Density-matrix bounds for HBCH as the B–C bond stretches, (7e, 8o)

The model geometry is linear, with these bond lengths in Å: B–C 1.36; B–H1 1.19; C–H2 1.08. From there B–C is set to r = 1.2, 1.36, 1.6, 2 and 2.3 Å, the pieces moving rigidly. At each point H is the Coulomb Hamiltonian of 7 electrons in the 8 natural orbitals of a ²B₁ CASSCF/cc-pVDZ solution, with 3 inner orbitals (3 a₁) kept full. This finite model is defined by its integrals in double precision, and its lower bounds say nothing about the continuum.

Orbitals at 1.36 Å (C2v labels; main atomic weights):
1 (a₁): σ(B–C); C 2s 34%, B 2p 27%, C 2p 22%
2 (a₁): σ(C–H2); H2 1s 41%, C 2p 38%
3 (b₂): π(B–C); C 2p 61%, B 2p 39%
4 (b₁): π(B–C); C 2p 68%, B 2p 32%
5 (b₂): π*(B–C); B 2p 58%, C 2p 38%
6 (a₁): σ*(B–C, C–H2); C 2s 41%, H2 1s 37%
7 (b₁): π*(B–C); B 2p 61%, C 2p 31%
8 (a₁): σ*(B–C, C–H2); C 2p 33%, B 2s 30%, H2 1s 20%

E(r) is H's lowest doublet eigenvalue, in millihartree (mEh) from −63.597 hartree. The correlation energy will mean its depth below Φ, the high-spin determinant of these orbitals with most weight in that state. How do the lower bounds hold up along this path, and what do they prove about its shape?

Energy bounds are rounded outwards (lower ones down, upper ones up). The gaps and percentages that follow come from the printed numbers.

⟨H⟩ is linear in the one- and two-electron density matrices (the moments), so its minimum under conditions that every state obeys is a lower bound, here certified in interval arithmetic. The minimizing moments are called the optimum. With annihilators a, occupations n = a†a and their total N, ⟨B†B⟩ ≥ 0 for any linear combination B of monomials aa (D), a†a† (Q) or a†a (G). For aaa (T1) or a†aa (T2), the three-electron terms cancel in ⟨B†B + BB†⟩ ≥ 0. With S_z = S = 1/2, the sum rules are ⟨X(N↑ − 4)⟩ = ⟨X(N↓ − 3)⟩ = ⟨XS₊⟩ = 0 for X = 1 or a†a.

Full CI gives the trial state Ψ (²B₁), which is numerically exact, so the gaps below are the lower bounds' own slack.
r | natural occupations | weight of Φ | correlation energy | E ≤
1.2 Å | 1.99 1.98 1.96 0.99 0.04 0.02 0.02 0.01 | 0.95 | 79.1 | −46.052
1.36 Å | 1.98 1.98 1.94 0.98 0.06 0.02 0.02 0.02 | 0.94 | 90.7 | −90.970
1.6 Å | 1.97 1.97 1.90 0.98 0.10 0.04 0.03 0.02 | 0.91 | 112 | −57.170
2 Å | 1.97 1.91 1.70 0.98 0.30 0.10 0.02 0.02 | 0.76 | 156 | 57.680
2.3 Å | 1.98 1.80 1.44 0.99 0.55 0.21 0.02 0.01 | 0.55 | 205 | 120.716
At 2.3 Å, Φ is a poor reference. It may lie well above the Hartree–Fock determinant, which would make the relative gaps there look smaller.

Lower bounds, with each gap as a share of the correlation energy:
r | DQ | DQG | DQG+T1 | DQG+T1+T2
1.2 Å | −424 (478%) | −63.74 (22%) | −53.17 (9.0%) | −46.413 (0.46%)
1.36 Å | −534 (488%) | −111.0 (22%) | −99.35 (9.2%) | −91.494 (0.58%)
1.6 Å | −625 (507%) | −80.1 (20%) | −67.40 (9.1%) | −58.081 (0.81%)
2 Å | −692 (481%) | 33.7 (15%) | 46.30 (7.3%) | 55.951 (1.1%)
2.3 Å | −595 (349%) | 99.2 (10%) | 110.31 (5.1%) | 119.172 (0.75%)
mean seconds | 0.6 | 1.0 | 2.0 | 14

Next is the DQG optimum, uncertified. An eigenvalue is the least value of a condition's mean square over B with coefficients of norm 1 (– if above −10⁻⁵). At 1.2 Å, 1.36 Å, 1.6 Å and 2 Å another doublet is so close that the optimum may resemble a mixture of states.
r | DQG gap | largest difference from Ψ's occupations | T1 eigenvalue | T2 eigenvalue | gap closed by T1
1.2 Å | 17.688 | 0.39 | −0.0098 | −0.017 | 60%
1.36 Å | 20.03 | 0.37 | −0.011 | −0.019 | 58%
1.6 Å | 22.93 | 0.29 | −0.016 | −0.022 | 55%
2 Å | 23.98 | 0.051 | −0.022 | −0.024 | 53%
2.3 Å | 21.516 | 0.055 | −0.024 | −0.033 | 52%

At 1.36 Å, Ψ has the leading weights |22210000⟩ 0.940, |22012000⟩ 0.016, |22101010⟩ 0.011 (digits are occupations of that point's natural orbitals, in order). The DQG optimum violates T1, for example on orbitals 1 [σ(B–C)] and 3, 4 [π(B–C)]. For B = a₄↓a₃↓a₁↓ (braces are anticommutators), {B†, B} = n₁↓n₃↓n₄↓ + (1−n₁↓)(1−n₃↓)(1−n₄↓) = 1 − n₁↓ − n₃↓ − n₄↓ + n₁↓n₃↓ + n₁↓n₄↓ + n₃↓n₄↓ has the mean 0.002 in Ψ, but −0.003 in that optimum. Alone, this inequality gives E ≥ −110.85, closing 0.7% of the gap.

That optimum also violates T2, for example on orbitals 3, 4 [π(B–C)] and 5, 7 [π*(B–C)]. Take B₁ = a†₄↑a₅↓a₄↓, B₂ = a†₄↑a₇↓a₃↓ and B₃ = a†₇↑a₄↓a₃↓.
rounded mean of | Ψ | DQG
{B₁†, B₁} = (1−n₄↑)n₄↓n₅↓ + n₄↑(1−n₄↓)(1−n₅↓) = n₄↑ − n₄↑n₄↓ − n₄↑n₅↓ + n₄↓n₅↓ | 0.958 | 0.602
{B₂†, B₂} = n₃↓(1−n₄↑)n₇↓ + (1−n₃↓)n₄↑(1−n₇↓) | 0.024 | 0.384
{B₃†, B₃} = n₃↓n₄↓(1−n₇↑) + (1−n₃↓)(1−n₄↓)n₇↑ | 0.009 | 0.007
{B₁†, B₂} = [(1−n₄↑) + n₄↑]a†₄↓a†₅↓a₇↓a₃↓ = a†₄↓a†₅↓a₇↓a₃↓ | 0.000 | −0.006
{B₁†, B₃} = [n₄↓ + (1−n₄↓)]a†₅↓a†₇↑a₄↑a₃↓ = a†₅↓a†₇↑a₄↑a₃↓ | −0.084 | −0.066
{B₂†, B₃} = −[n₃↓ + (1−n₃↓)]a†₇↑a†₇↓a₄↓a₄↑ = −a†₇↑a†₇↓a₄↓a₄↑ | 0.000 | 0.050
For B = B₁ − B₂ + 6B₃, the last column gives ⟨B†B + BB†⟩ = 0.602 + 0.384 + 36×0.007 + 2×0.006 − 12×0.066 − 12×0.050 = −0.142, against 0.298 in Ψ. Alone, this 3×3 block gains next to nothing.

At 2 Å, where the DQG gap is largest in mEh, Ψ has the leading weights |22210000⟩ 0.763, |22012000⟩ 0.090, |22111000⟩ 0.049. The DQG optimum violates T1, for example on orbitals 3 [π(B–C)] and 5 [π*(B–C)]. For B = a₅↑a₃↓a₃↑, {B†, B} = n₃↑n₃↓n₅↑ + (1−n₃↑)(1−n₃↓)(1−n₅↑) = 1 − n₃↑ − n₃↓ − n₅↑ + n₃↑n₃↓ + n₃↑n₅↑ + n₃↓n₅↑ has the mean 0.003 in Ψ, but −0.008 in that optimum. Alone, this inequality gains next to nothing.

That optimum also violates T2, for example on orbitals 2 [σ(B–C)], 3 [π(B–C)], 4 [C 2pπ], 6 [σ*(B–C)] and 7 [π*(B–C)]. Take B₁ = a†₇↑a₆↓a₃↓ and B₂ = a†₄↑a₃↓a₂↓.
rounded mean of | Ψ | DQG
{B₁†, B₁} = n₃↓n₆↓(1−n₇↑) + (1−n₃↓)(1−n₆↓)n₇↑ = n₇↑ + n₃↓n₆↓ − n₃↓n₇↑ − n₆↓n₇↑ | 0.032 | 0.032
{B₂†, B₂} = n₂↓n₃↓(1−n₄↑) + (1−n₂↓)(1−n₃↓)n₄↑ | 0.011 | 0.000
{B₁†, B₂} = −[n₃↓ + (1−n₃↓)]a†₄↑a†₆↓a₇↑a₂↓ = −a†₄↑a†₆↓a₇↑a₂↓ | 0.012 | 0.017
In the last column B₂ has a mean square of about zero, which by Cauchy–Schwarz leaves no room for such a cross term. For B = B₁ − 2B₂, ⟨B†B + BB†⟩ = 0.032 + 4×0.000 − 4×0.017 = −0.036, against 0.028 in Ψ. Alone, this 2×2 block gains next to nothing.

At 2.3 Å, Ψ has the leading weights |22210000⟩ 0.554, |22012000⟩ 0.149, |22111000⟩ 0.128. The DQG optimum violates T1, for example on orbitals 2 [σ(B–C)], 3 [π(B–C)] and 6 [σ*(B–C)]. Take B₁ = a₃↓a₃↑a₂↑ and B₂ = a₆↓a₆↑a₂↑.
rounded mean of | Ψ | DQG
{B₁†, B₁} = n₂↑n₃↑n₃↓ + (1−n₂↑)(1−n₃↑)(1−n₃↓) = 1 − n₂↑ − n₃↑ − n₃↓ + n₂↑n₃↑ + n₂↑n₃↓ + n₃↑n₃↓ | 0.603 | 0.595
{B₂†, B₂} = n₂↑n₆↑n₆↓ + (1−n₂↑)(1−n₆↑)(1−n₆↓) | 0.006 | −0.001
{B₁†, B₂} = [n₂↑ + (1−n₂↑)]a†₃↑a†₃↓a₆↓a₆↑ = a†₃↑a†₃↓a₆↓a₆↑ | −0.050 | −0.079
The last column's −0.001 for B₂ is already impossible, and the cross term makes it worse. For B = B₁ + 5B₂, ⟨B†B + BB†⟩ = 0.595 − 25×0.001 − 10×0.079 = −0.220, against 0.253 in Ψ. Alone, this 2×2 block, the better of two tried, gives E ≥ 99.5, closing 1.4% of the gap.

One point's lower bound and another's upper bound enclose E(2.3 Å) − E(1.36 Å), which the trial energies put at 211.686.
conditions | at least | at most | width over that
DQG | 99.2 − (−90.970) = 190.17 | 120.716 − (−111.0) = 231.716 | 20%
DQG+T1 | 110.31 − (−90.970) = 201.28 | 120.716 − (−99.35) = 220.066 | 8.9%
DQG+T1+T2 | 119.172 − (−90.970) = 210.142 | 120.716 − (−91.494) = 212.21 | 0.98%
DQG proves that 1.36 Å is the lowest of these points in this orbital space, whereas DQ cannot rule out 1.2 Å, 1.6 Å, 2 Å or 2.3 Å.